Pairing of 6 active electrons in levels of a ring: quasi-spin bounds

Above four frozen levels, the model keeps four levels (m=±4, m=±5, m=±6, m=±7) at ε = 0, 9, 20, 33 (in model units), with room for Ω = 2, 2, 2, 2 time-reversed pairs. All 6 electrons are paired (seniority 0). With p_j pairs in level j, and S₊ = Σ S_j₊ creating a pair in any state,
H = 18 p₂ + 40 p₃ + 66 p₄ − G S₊S₋, G = 20.
Bound the lowest energy E in this sector.

Bounds are rounded outwards (lower ones down, upper ones up), and the terms that go into them to the safe side. Gaps come from the printed numbers, unless stated otherwise.

The levels are quasi-spins 1, 1, 1, 1, with S_j₊S_j₋ = p_j(Ω_j − p_j + 1). The Fermi sea p = (2, 1, 0, 0) gives E ≤ 18 − 20·(2·1 + 1·2) = −62. The total quasi-spin is ≤ 4, so its Casimir gives S₊S₋ ≤ 3·6 = 18 and E ≥ 18 − 20·18 = −342. The state φ that attains 18 fills each level to 3/8, and has energy (3/8)·248 − 360 ≤ −267.0.

Pair vibrations (RPA). Close the lowest level, with two pairs and energy 0. Let b = S_j₋/√Ω_j above and S_j₊/√Ω_j below. Then b†b is at most the number of excitations and [b, b†] ≤ 1, so Bogoliubov's sum of squares for true bosons, if stable, still bounds H from below. Give the bosons the coupling 1.7, and bound the other 18.3 of G by the Casimir. The modes solve
2/z + 2/(18 − z) + 2/(40 − z) + 2/(66 − z) = 1/1.7.
At z = 11.49 the left side is at most 0.17407 + 0.30722 + 0.07016 + 0.03670 < 1/1.7, so this chemical potential is stable, and the root below that is ≤ 6.11. Its shift from the closed level gives the zero-point energy, and the extra pair counts at the chemical potential, so E ≥ 0 + 11.49 − (6.11 − 0) − 18.3·18 ≥ −324.1.

Schur complement. The state φ draws 3 of 8 places without replacement, so its energy variance is (3·5/7)·[12560/8 − (248/8)²] ≤ 1305. Orthogonal to φ the quasi-spin is ≤ 3, so S₊S₋ ≤ 2·5 and H ≥ 18 − 20·10 = −182. The lower root of (−267 − E)(−182 − E) = 1305 gives E ≥ −280.3.

Two-level pieces. Write H as a sum of three pieces, each with one step of the spectrum and a share of G, so that E is at least the sum of their minima. With q pairs above level k, a piece is tridiagonal in q, for two quasi-spins that Perron–Frobenius makes maximal.
k | piece | quasi-spins | q | lowest ≥
1 | 18 q − 5.6 S₊S₋ | 1, 3 | 1 to 3 | −63.37
2 | 22 q − 7.6 S₊S₋ | 2, 2 | 0 to 3 | −108.06
3 | 26 q − 6.8 S₊S₋ | 3, 1 | 0 to 2 | −107.41
Piece 1 has diagonal (−26.8, −31.2, −13.2) and off-diagonal −5.6·(√20, √24). Shifted by 63.37, its pivots are 36.6, 15.0, 0.059 > 0.
Piece 2 has diagonal (−45.6, −54, −32, 20.4) and off-diagonal −7.6·(√24, 6, √24). Shifted by 108.06, its pivots are 62.5, 31.9, 10.8, 0.18 > 0.
Piece 3 has diagonal (−81.6, −55.6, −2.4) and off-diagonal −6.8·(√24, √20). Shifted by 107.41, its pivots are 25.8, 8.81, 0.071 > 0.
Summing all three, E ≥ −278.84.

Barta. No off-diagonal element of H is positive, so E is at least the least local energy Hψ/ψ of any ψ > 0. With the amplitude Π x_j^p_j on each placement of the 3 pairs, Hψ/ψ = Σ 2ε_j p_j − G[3 + (Σ p_j/x_j)(Σ (Ω_j − p_j) x_j)]. For x = 1, 0.881, 0.768, 0.668, the five lowest of the 16 fillings p and the highest are
(0, 1, 2, 0): 98 − 20·(3 + 3.73925·4.217) ≥ −277.37
(0, 0, 2, 1): 146 − 20·(3 + 4.1012·4.43) ≥ −277.37
(2, 1, 0, 0): 18 − 20·(3 + 3.13508·3.753) ≥ −277.32
(1, 2, 0, 0): 36 − 20·(3 + 3.2702·3.872) ≥ −277.25
(0, 0, 1, 2): 172 − 20·(3 + 4.2961·4.53) ≥ −277.23
(1, 0, 0, 2): 132 − 20·(3 + 3.99402·4.298) ≥ −271.33
So E ≥ −277.37.

The projected BCS state (S₁₊ + 0.89 S₂₊ + 0.77 S₃₊ + 0.66 S₄₊)³|0⟩/3! has a squared norm of about 18.9, the t³ coefficient of (1 + t)² (1 + 0.7921 t)² (1 + 0.5929 t)² (1 + 0.4356 t)². It has ⟨p⟩ ≈ 0.964, 0.831, 0.675, 0.530 and, from unrounded values, Σ 2ε_j⟨p_j⟩ ≤ 76.9179 and ⟨S₊S₋⟩ ≥ 17.596942, so E ≤ 76.9179 − 20·17.596942 ≤ −275.020. Barta's least and greatest local energies Hψ/ψ for a converged ψ > 0 (16 components, 9 ms) give −275.028 ≤ E ≤ −275.027, with ⟨p⟩ ≈ 0.962, 0.828, 0.678, 0.532. That upper bound is a gain of 213.027 on the sea, of which this projected state misses 0.0033%.

The column G = 20 gives the gap from each lower bound above to −275.027, as a share of that gain. The other two use their own gains, and retuned, unrounded bounds.
method | G = 5 | G = 20 | G = 80 | time
Casimir | 195% | 31% | 7.0% | <1 ms
bosons | 119% | 23% | 5.3% | 50 ms
Schur | 122% | 2.5% | 0.026% | <1 ms
two-level pieces | 37% | 1.8% | 0.094% | 20 ms
Barta | 20% | 1.1% | 0.059% | 10 ms